Vibrational levels v = 0 to 3 of ¹²⁰Sn²H

The ²Π state of ¹²⁰Sn²H, not rotating and with electron spin ignored, is modelled in cm⁻¹ on the whole line by

H = −16.68 d²/dx² + V, V = 22820y² + 500y³ + 1000y⁴ + 300y⁵ + 1100y⁶, y = 1 − e⁻ˣ < 1.

Here x = 1.4(r − 1.766) for a bond length r in Å, and the reduced mass 1.9808 u gives the kinetic coefficient K = 16.68. V was fitted to CCSD(T)/def2-TZVPP energies from 1.43 to 2.52 Å (rms error 2 cm⁻¹ about its unrounded minimum) and made to keep a single well outside that range; the rounded numbers define H.

Enclose the eigenvalues E₀ < … < E₃. Could a single Morse curve have these 4 levels? All claims are about this model, not about experiment.

Bounds, including derived ones and any figure marked "at least", are rounded outwards (lower ones down, upper ones up). Unless stated otherwise, widths and differences come from the printed numbers.

A lower bound on E₃ from a trial function needs one on E₄ first. The Morse curve M = 23000(y + 0.002)² − 23 lies under V, since V − M ≈ 22.91 − 92y − 180y² + 500y³ + 1000y⁴ + 300y⁵ + 1100y⁶ is never negative for y ≤ 1 (Sturm's theorem). Its levels, 1241.251(v + ½) − 16.68(v + ½)² − 23, are lower bounds by the min–max principle: E₀ ≥ 593.4, E₁ ≥ 1801.3, E₂ ≥ 2975.8, E₃ ≥ 4117.0 and E₄ ≥ 5224.8.

As trial functions take φ_v = exp(−(36.74 − v)x − 37.2e⁻ˣ) L_v^(73.48 − 2v)(74.4e⁻ˣ), with L a Laguerre polynomial. They are the eigenfunctions of a Morse curve close to 23082(y + 0.00108)², and their mean energies ε and variances σ² are rational. Kato's inequalities, ε − σ²/(β − ε) ≤ E_v ≤ ε + σ²/(ε − α) for E_(v−1) ≤ α < ε < β ≤ E_(v+1), pass each level's best bound so far to its neighbour. Going down, the first step is 4136.6869 − 169.44/(5224.8 − 4136.6869) for E₃. Going up from E₀ ≤ 613.472, the first step is 1817.4695 + 51.14/1203.9975 for E₁.

v | ε | σ² | lower | upper
0 | 613.4711 | 28.88 | 613.447 | 613.472
1 | 1817.4695 | 51.14 | 1817.425 | 1817.512
2 | 2991.7893 | 64.51 | 2991.732 | 2991.845
3 | 4136.6869 | 169.44 | 4136.531 | 4136.835

Lehmann's method uses all functions at once: if (H − λ)(H − 5224.8) is negative on a j-dimensional space, at least j levels lie between λ and 5224.8, and as at most 4 lie below that, E_(4−j) > λ. Take exp(−(33.74 + k)x − 37.2e⁻ˣ) for k = 0, …, N − 1, which span φ₀ to φ₃ at N = 4. With Ritz values from above, the widths, in parts per million of the fundamental (1204 cm⁻¹), are as follows. The first row is the table above, and the others are taken before rounding. Only the first row's time includes optimizing the exponents.

functions | E₀ | E₁ | E₂ | E₃ | time
one each | 21 | 72 | 94 | 250 | 400 ms
N = 4 | 0.14 | 6.7 | 19 | 120 | 6 ms
N = 8 | <0.001 | 0.0018 | 0.022 | 5.8 | 9 ms
N = 12 | <0.001 | <0.001 | <0.001 | <0.001 | 10 ms

Combining the same 4 functions divides the width by 150 for E₀, and by 2.1 for E₃. To these digits no ε falls below its level, though only that of φ₀ is an upper bound in general. The best of these enclosures for ¹²⁰Sn²H, rounded outwards, are:

v | E_v | E_v − 2E_(v−1) + E_(v−2)
0 | [613.4538, 613.4539] | –
1 | [1817.4687, 1817.4688] | –
2 | [2991.7794, 2991.7795] | [−29.7044, −29.7040]
3 | [4136.6072, 4136.6073] | [−29.4831, −29.4827]

A Morse spectrum has equal second differences, so these levels are not one. Extrapolating it from the lowest three gives 3E₂ − 3E₁ + E₀ for v = 3. That lies in [4136.3856, 4136.3863], and is too low by at least 0.22 cm⁻¹.

Gaps and ratios use the printed bounds unless stated. Intermediate decimals and uncertified values are each rounded from full precision.